Quantum bond vibrations in a C₂₄H₁₄ skeleton with six six-membered rings

In a Su–Schrieffer–Heeger model without Coulomb terms, 24 π electrons in all, each of spin ½, move on 24 carbon atoms, bonded along 1–2–3–4–5–6–7–8–9–10–1, 3–16–15–14–5, 4–9, 6–11–12–13–14, 11–20–19–18–17–12, 18–24–23–22–21–19. The one-electron matrix h has −t on each of the 29 bonds, and each t is the coordinate of its own untruncated oscillator, with the potential (t − 1)²/κ and the quantum ω. In units of an unstrained bond's hopping, κ = 0.6 and ω = 0.1. Enclose the ground energy E, counted from the free oscillators' zero-point energy.

Bounds are rounded outwards (lower ones down, upper ones up), and both terms of a bond's energy are rounded so as to lower it. The tables' gaps come from the printed numbers.

At t = 1, det(x + h) = (x − 1)(x + 1)(x − 2)(x + 2)(x² − 2)(x¹⁸ − 22x¹⁶ + 194x¹⁴ − 891x¹² + 2328x¹⁰ − 3549x⁸ + 3103x⁶ − 1451x⁴ + 306x² − 18). The occupied Hückel levels are −2.588, −2.328, −2.000, −1.820, −1.575, −1.414, −1.189, −1.152, −1.000, −0.915, −0.648, −0.303, which before rounding give −33.863. A Lewis structure that doubles 1–10, 2–3, 4–9, 5–6, 7–8, 11–20, 12–17, 13–14, 15–16, 18–24, 19–21, 22–23, at t = 1.6, gives E ≤ −12·2.6 = −31.2.

At any geometry the electrons' energy is at least −tr|X|, with X = h − μ, and tr|X| ≤ tr(A + XA⁻¹X)/2 for every matrix A > 0. That is quadratic in the t's, so H lies above a set of softened harmonic oscillators. For μ = 0 and a diagonal A, each atom adds −A/2. A bond gains −ct², with c the mean of 1/A on its two atoms, and its ground energy is −c/(1 − κc) + (ω/2)(√(1 − κc) − 1).
A = 2.2, as in McClelland's bound, gives E ≥ −24·1.1 − 29(0.625 + 0.0074) = −44.7396. Better, take A = 2 on the 14 atoms with two bonds and 2.4 on the ten atoms with three bonds:
seven bonds of type 2–2: c = 1/2, 1 − κc = 7/10, energy −0.7143 − 0.0082
14 bonds of type 2–3: c = 11/24, 1 − κc = 29/40, energy −0.6322 − 0.0075
eight bonds of type 3–3: c = 5/12, 1 − κc = 3/4, energy −0.5556 − 0.0067
So E ≥ −(14·2 + 10·2.4)/2 − 7·0.7225 − 14·0.6397 − 8·0.5623 = −44.5117.

From above, relaxing the bonds to t = 1 + κp, with p the bond order, moves the levels to −3.44, −3.13, −2.69, −2.48, −2.15, −1.93, −1.63, −1.54, −1.42, −1.21, −0.94, −0.48, at an elastic cost of 6.113. From the unrounded levels, that determinant gives E ≤ −39.950, and mixing in states with one phonon and one electron–hole pair gives E ≤ −40.032 (30 ms). The unrounded levels' HOMO–LUMO gap goes from 0.605 to 0.964. The tables give upper minus lower bound relative to the upper bound's gain over Hückel, here 6.169. The choice A = |X|, with μ at the Fermi level, makes the inequality exact at one geometry. At the relaxed one its diagonal is 1.87, 1.76, 2.13, 2.09, 2.08, 2.07, 1.82, 1.78, 2.14, 1.76, 2.10, 2.15, 1.67, 2.13, 1.79, 1.79, 1.68, 2.15, 2.14, 1.71, 1.79, 1.84, 1.85, 1.78. The first two rows are worked above, and each later bound is a separate certificate with a full matrix A.
A | E ≥ | gap
a number | −44.7396 | 76%
by number of bonds | −44.5117 | 73%
|X| with every t ≈ 1.35 | −40.416 | 6.2%
|X| at the relaxed geometry | −40.287 | 4.1%
optimized (20 ms) | −40.282 | 4.1%

At the relaxed geometry the comparison potential touches the true one and is convex, so for classical nuclei that geometry is the global minimum (to 10⁻⁶ in energy). The optimized A leaves frequencies of 0.65 to 0.87 times ω. Against the determinant it loses 0.332, 1.5% of that in the potential's minimum and 98.5% in zero-point energy, while the phonon admixture gains 0.082. Uncertified:
bonds | Hückel p | relaxed t | mean t in the lower bound
1–2 | 0.65 | 1.38 | 1.39
1–10 | 0.68 | 1.42 | 1.41
2–3 | 0.61 | 1.38 | 1.37
3–4 | 0.52 | 1.32 | 1.31
3–16, 14–15 | 0.49 | 1.27 | 1.27
4–5, 18–24, 19–21 | 0.54 | 1.31 | 1.31
4–9 | 0.52 | 1.32 | 1.32
5–6 | 0.56 | 1.36 | 1.35
5–14 | 0.48 | 1.28 | 1.28
6–7, 12–13 | 0.55 | 1.31 | 1.32
6–11 | 0.47 | 1.27 | 1.27
7–8 | 0.75 | 1.46 | 1.46
8–9 | 0.53 | 1.30 | 1.30
9–10 | 0.57 | 1.35 | 1.34
11–12 | 0.48 | 1.29 | 1.29
11–20 | 0.64 | 1.39 | 1.39
12–17, 17–18 | 0.60 | 1.37 | 1.36
13–14 | 0.65 | 1.41 | 1.40
15–16 | 0.78 | 1.49 | 1.48
18–19 | 0.49 | 1.30 | 1.30
19–20 | 0.59 | 1.36 | 1.35
21–22 | 0.73 | 1.46 | 1.45
22–23 | 0.59 | 1.33 | 1.33
23–24 | 0.74 | 1.46 | 1.45

one change | range of relaxed t | E ≥, relaxed A | E ≥, optimized A | E ≤ | gap
ω = 0.03 | as above | −40.052 | −40.051 | −39.975 | 1.2%
ω = 0.3 | as above | −40.959 | −40.918 | −40.172 | 12%
ω = 0.5 | as above | −41.631 | −41.527 | −40.290 | 19%
ω = 1 | as above | −43.312 | −42.965 | −40.523 | 37%
κ = 0.1 | 1.05 to 1.08 | −34.941 | −34.941 | −34.892 | 4.8%
κ = 0.2 | 1.09 to 1.16 | −36.015 | −36.014 | −35.920 | 4.6%
κ = 0.3 | 1.14 to 1.24 | −37.086 | −37.084 | −36.948 | 4.4%
κ = 1.2 | 1.47 to 2.04 | −46.665 | −46.654 | −46.222 | 3.5%
κ = 1.5 | 1.54 to 2.32 | −49.858 | −49.843 | −49.334 | 3.3%